Is there a gap in a four-state chain with the moves 12 ↔ 32 and 13 ↔ 30?

Each site of an infinite chain has the states |0⟩, |1⟩, |2⟩, |3⟩, and H = Σhᵢ, where hᵢ acts on 2 consecutive sites as P₁ + P₂ + P₃, with orthogonal projectors on
P₁: |12⟩ − 2|32⟩
P₂: |13⟩ + 2|30⟩
P₃: |31⟩
Bound Δ, the infimum of the positive spectrum over all finite defects and domain walls between zero-energy states.

All bounds are rounded outwards (lower ones down, upper ones up). The percentage width comes from the printed bounds, as does the percentage after “at least”, which is rounded down.

The moves conserve the count N(2). Up to period 3, the repeating patterns on which no term acts are 0, 1, 2, 3, 01, 02, 001, 002, 011, 021 and 022.

Upper bounds. H maps a finite defect in such patterns only to other shapes and positions of it, and any positive level among these is at least Δ (z is the Bloch phase per step, tried at ±1). A search of hundreds of defects for low levels gave these examples:
- …333 111… cannot move. On it H = 1.
- …333 222… and …333 1 222… form a closed class, which stays in place. On it 5H = [[4,−2], [−2,6]]. Here the lowest level is (5 − √5)/5 ≤ 0.5528.
- …111 3 000… only hops, in steps of 1. On it 5H = 5 + 2z + 2z⁻¹. At z = −1 this is 1/5.

On 3 sites, h₁+h₂ splits the strings on which it acts into connected classes:
012 032 (and 8 more with this spectrum): [[1,−2], [−2,4]]/5, eigenvalues 0, 1
031 (and 4 more with this spectrum): 1
112 132 302 (and 1 more with this spectrum): [[1,−2,0], [−2,5,2], [0,2,4]]/5, eigenvalues 0, 3/5, 7/5
131 301 (and 2 more with this spectrum): [[6,2], [2,4]]/5, characteristic polynomial 5x² − 10x + 4, eigenvalues (5 − √5)/5, (5 + √5)/5

A short certificate, checked exactly, is M = {h₁,h₂} + ΣᵢΣ_P aᵢ(P) Pᵢ ≥ 0, where h = ΣP:
projector | a₁, a₂ | 1 − Σa
P₁ | 0.2, 0.7 | 0.1
P₂, P₃ | 0.45, 0.45 | 0.1
The anticommutators have total weight 1 at distance 1, as in H², and farther terms commute and have products ≥ 0. So the translates of M add up to at most H² − 0.1H, and Δ ≥ 0.1. On each class of connected states on which a term acts, M is
012 032 (and 1 more with this spectrum): [[7,−14], [−14,28]]/50, eigenvalues 0, 7/10
013 030 (and 2 more with this spectrum): [[9,18], [18,36]]/100, eigenvalues 0, 9/20
031 (and 4 more with this spectrum): 9/20
112 132 302: [[14,−36,−16], [−36,97,50], [−16,50,36]]/100, characteristic polynomial x(5000x² − 7350x + 651), eigenvalues 0, 0.0947, 1.38
113 130 300: [[9,26,16], [26,77,50], [16,50,36]]/100, eigenvalues 0, 3/100, 119/100
120 320 (and 3 more with this spectrum): [[1,−2], [−2,4]]/25, eigenvalues 0, 1/5
131 301 (and 1 more with this spectrum): [[47,29], [29,18]]/50, characteristic polynomial 500x² − 650x + 1, eigenvalues (65 − 29√5)/100, (65 + 29√5)/100
312 332: [[99,−68], [−68,56]]/100, characteristic polynomial 500x² − 775x + 46, eigenvalues 0.0618, 1.49

Lower bounds. Let εₘ be the least nonzero level of m consecutive terms with open ends. Terms more than 1 apart commute, so their products are ≥ 0, and ‖h‖ ≤ 1. Squaring the block and adding its translates, as Knabe did, then gives Δ ≥ (mεₘ − 1)/(m − 1). Gosset and Mozgunov's weights j(m + 1 − j) on the terms give (35/32)(ε₅ − 1/7) at m = 5. More flexibly, a semidefinite program makes Σᵢⱼhᵢhⱼ/(m − |i − j|) − γΣhᵢ/m + Y⊗1 − 1⊗Y ≥ 0 on the block, where Y acts on the excited states of m − 1 terms, within each class of strings that they connect. Over all translates Y cancels and only distant products are missing, so H² ≥ γH and Δ ≥ γ.
m | largest matrix | εₘ ≥ | in the class of | Knabe | Gosset–Mozgunov | unknowns in Y | γ | seconds
2 | 3 | 0.5527 | 131 | 0.1054 | 0.1054 | 3 | 0.1055 | 0.07
3 | 4 | 2/5 | 1131 | 1/10 | 5/36 | 29 | 0.199999 | 0.2
4 | 6 | 0.3301 | 11131 | 0.1068 | 0.154 | – | not run | 0.1
5 | 9 | 0.2920 | 111131 | 0.115 | 0.163 | – | not run | 0.3

What mattered at m = 3. Each version of that inequality is limited by a worst block state (uncertified), whose products at distance 0, 1, … add up to about the best γ, in units of its energy. With Y = 0 it has 22, 50, 28% of its energy on successive terms, whereas Y forces equal shares.
version | % of its energy in the leading parts of h | products by distance | γ
Y = 0 | P₂: 72, P₃: 28 | 1.0000, −0.9000, ≈0 | 0.0999
no products beyond distance 1 | P₂: 50, P₃: 50 | 1.000, −0.894 | 0.1055
full | P₂: 100 | 1.000, −0.800, ≈0 | 0.199999

So 0.199999 ≤ Δ ≤ 1/5, a width of under 0.001% of the upper bound. The level ε₅ exceeds Δ by at least 46%.